Is there a gap in a qutrit chain with the moves 01 ↔ 10, 02 ↔ 20 and 11 ↔ 21?

Each site of an infinite chain has the states |0⟩, |1⟩, |2⟩, and H = Σhᵢ, where hᵢ acts on 2 consecutive sites as P₁ + P₂ + P₃, with orthogonal projectors on
P₁: |01⟩ − 3|10⟩
P₂: 3|02⟩ − |20⟩
P₃: |11⟩ + |21⟩
Bound Δ, the infimum of the positive spectrum over all finite defects and domain walls between zero-energy states.

All bounds are rounded outwards (lower ones down, upper ones up).

The moves conserve the count N(1) + N(2). Up to period 3, the repeating patterns on which no term acts are 0 and 2.

Upper bounds. H maps a finite defect in such patterns only to other shapes and positions of it, and any positive level among these is at least Δ (z is the Bloch phase per step, tried at ±1). A search of hundreds of defects for low levels gave these examples:
- …000 1 000… only hops, in steps of 1. On it 10H = 10 − 3z − 3z⁻¹. At z = 1 this is 2/5.
- …000 122 000… reaches more than 1000 shapes. Keeping 3, 10, 40, 200, 1000 of them, always adding the narrowest neighbour (widths up to 4, 6, 11, 22, 47), and minimizing ⟨H²⟩/⟨H⟩, which ignores zero modes, gives Δ ≤ 0.257, 0.0471, 0.0211, 0.0211, 0.0211, the last at z = 1.

On 3 sites, h₁+h₂ splits the strings on which it acts into connected classes:
001 010 100 (and 2 more with this spectrum): [[1,−3,0], [−3,10,−3], [0,−3,9]]/10, eigenvalues 0, 7/10, 13/10
011 021 101 110 201 210: [[6,5,−3,0,0,0], [5,14,0,0,−3,0], [−3,0,10,−3,0,0], [0,0,−3,14,0,5], [0,−3,0,0,2,−3], [0,0,0,5,−3,14]]/10, eigenvalues 0.0147, 0.306, 0.780, 1.22, …
012 102 120: [[1,−3,0], [−3,18,−3], [0,−3,1]]/10, eigenvalues 0, 1/10, 19/10
111 121 211 221: [[2,1,1,0], [1,1,0,0], [1,0,2,1], [0,0,1,1]]/2, characteristic polynomial x(x − 1)(2x² − 4x + 1), eigenvalues 0, (2 − √2)/2, 1, (2 + √2)/2
112 212: [[1,1], [1,1]]/2, eigenvalues 0, 1

Lower bounds. Let εₘ be the least nonzero level of m consecutive terms with open ends. Terms more than 1 apart commute, so their products are ≥ 0, and ‖h‖ ≤ 1. Squaring the block and adding its translates, as Knabe did, then gives Δ ≥ (mεₘ − 1)/(m − 1), which no length below makes positive. A semidefinite program also looks for a γ for which H² − γH splits into positive m-term pieces and positive distant products, so Δ ≥ γ.
m | largest matrix | εₘ ≥ | in the class of | unknowns in the program | γ | seconds
2 | 6 | 0.0146 | 011 | 3 | fails (≈ −0.82) | 0.02
3 | 16 | 0.00404 | 0011 | 40 | fails (≈ −0.14) | 0.05
4 | 40 | 0.000724 | 00011 | 339 | fails (≈ −0.030) | 0.2
5 | 120 | 0.000111 | 000011 | 2700 | fails (≈ −0.0050) | 5
6 | 336 | 0.00001 | 0000011 | – | not run | 0.3

So Δ ≤ 0.0211, and none of these lower bounds is positive.